Levels of the one-dimensional well 1/(5 + cosh(x)), from integrals of the potential

On the whole line, H = −d²/dx² − g v(x), with v = 1/(5 + cosh(x)). Write its levels as −κ², with κ₁ > κ₂ > …. Bound κ₁ for g = 0.2, 0.6, 1.6, 3, 5 and 15, using only integrals of v and its derivatives. Relative errors are in brackets.

Bounds are rounded outwards (lower ones down, upper ones up). Percentages come from the printed numbers.

The Faddeev–Zakharov trace identities say that Σκ = I₁ + m₀, Σκ³ = I₃ − 3m₂, Σκ⁵ = I₅ + 5m₄ and Σκ⁷ = I₇ − 7m₆. The I are the Korteweg–de Vries integrals below, and mₙ = −∫₀^∞ kⁿ ln|t(k)| dk/π, where t is the transmission amplitude. Since |t| ≤ 1, the mₙ are moments of a positive measure, and dropping them gives bounds that alternate in direction.

Here v′ = −sinh(x)/(5 + cosh(x))² and v″ = 2 sinh²(x)/(5 + cosh(x))³ − cosh(x)/(5 + cosh(x))². Over the whole line, and enclosed in interval arithmetic,
∫v ≈ 0.9358813
∫v² ≈ 0.1116419
∫v³ ≈ 0.01539058
∫v⁴ ≈ 0.002242786
∫v′² ≈ 0.0115630151
∫vv′² ≈ 0.0010441622
∫v″² ≈ 0.0036582746

I₁ = (1/4)∫gv ≈ 0.2339703g
I₃ = (3/16)∫g²v² ≈ 0.02093286g²
I₅ = (5/32)∫(g³v³ − g²v′²/2) ≈ 0.002404778g³ − 0.0009033606g²
I₇ = (35/256)∫(g⁴v⁴ − 2g³vv′² + g²v″²/5) ≈ 0.0003066309g⁴ − 0.0002855131g³ + 0.0001000309g²

For g ≤ 1.6 there is exactly one level: I₁ > 0 requires one, a wall at x = 0 removes at most one, and a validated node count finds none on either side of it. So κ₁ lies above I₁ and I₅^(1/5) (if I₅ > 0), and below I₃^(1/3) and I₇^(1/7). Cauchy–Schwarz does better: m₂² ≤ m₀m₄ raises the lower bound, and m₄² ≤ m₂m₆ lowers the upper one. Errors are measured from the middle of the node count's interval.
- g = 0.2: the four integrals are about 0.0467941, 0.000837314, −0.0000168962 and 2.20774×10⁻⁶. So κ₁ is above 0.0467 (40%), and below 0.0943 (21%) and 0.1556 (99%). Cauchy–Schwarz leaves 0.0592 (24%) to 0.0868 (11%), and node counting gives 0.07806 < κ₁ < 0.07807.
- g = 0.6: the four integrals are about 0.140382, 0.00753583, 0.000194222 and 0.0000140797. So κ₁ is above 0.140 (26%) and 0.1809 (4.2%), and below 0.1961 (3.9%) and 0.203 (7.5%). Cauchy–Schwarz leaves 0.1845 (2.3%) to 0.1908 (1.1%), and node counting gives 0.18878 < κ₁ < 0.18879.
- g = 1.6: the four integrals are about 0.374352, 0.0535881, 0.00753737 and 0.00109615. So κ₁ is above 0.3743 (0.64%) and 0.37622 (0.13%), and below 0.37702 (0.086%) and 0.37769 (0.26%). Cauchy–Schwarz leaves 0.37640 (0.078%) to 0.376737 (0.011%), and node counting gives 0.3766949 < κ₁ < 0.3766950.

With any number of levels, κ₁³ ≤ I₃, κ₁⁷ ≤ I₇ and κ₁² ≥ I₅/I₃. If κ₁³ has to exceed I₃/2, then κ₁⁵ + (I₃ − κ₁³)^(5/3) ≥ I₅ is stronger.
- g = 3: the four integrals are about 0.701911, 0.188396, 0.0567988 and 0.0180285. So κ₁ is below 0.574 (1.9%) and 0.56345 (0.041%), and above 0.549 (2.5%) and 0.56247 (0.13%). As I₁ exceeds the best upper bound, there are at least two levels. Node counting gives 0.563219 < κ₁ < 0.563220, and numerically κ ≈ 0.5632 and 0.1995, whose cubes make up 99% of I₃.
- g = 5: the four integrals are about 1.169852, 0.5233215, 0.2780132 and 0.1584559. So κ₁ is below 0.806 (5.1%) and 0.7687 (0.21%), and above 0.728 (5.1%) and 0.767062 (0.0043%). As I₁ exceeds the best upper bound, there are at least two levels. Node counting gives 0.7670952 < κ₁ < 0.7670953, and numerically κ ≈ 0.76710 and 0.41575, whose cubes make up 99.99% of I₃.
- g = 15: the four integrals are about 3.50955, 4.70989, 7.91287 and 14.5821. So κ₁ is below 1.68 (17%) and 1.467 (2.3%), and above 1.29 (10%). As I₁ exceeds twice the best upper bound, there are at least three levels. Node counting gives 1.4340 < κ₁ < 1.4341, and numerically κ ≈ 1.43405, 1.10419, 0.727870 and 0.301166, whose cubes make up 99.97% of I₃.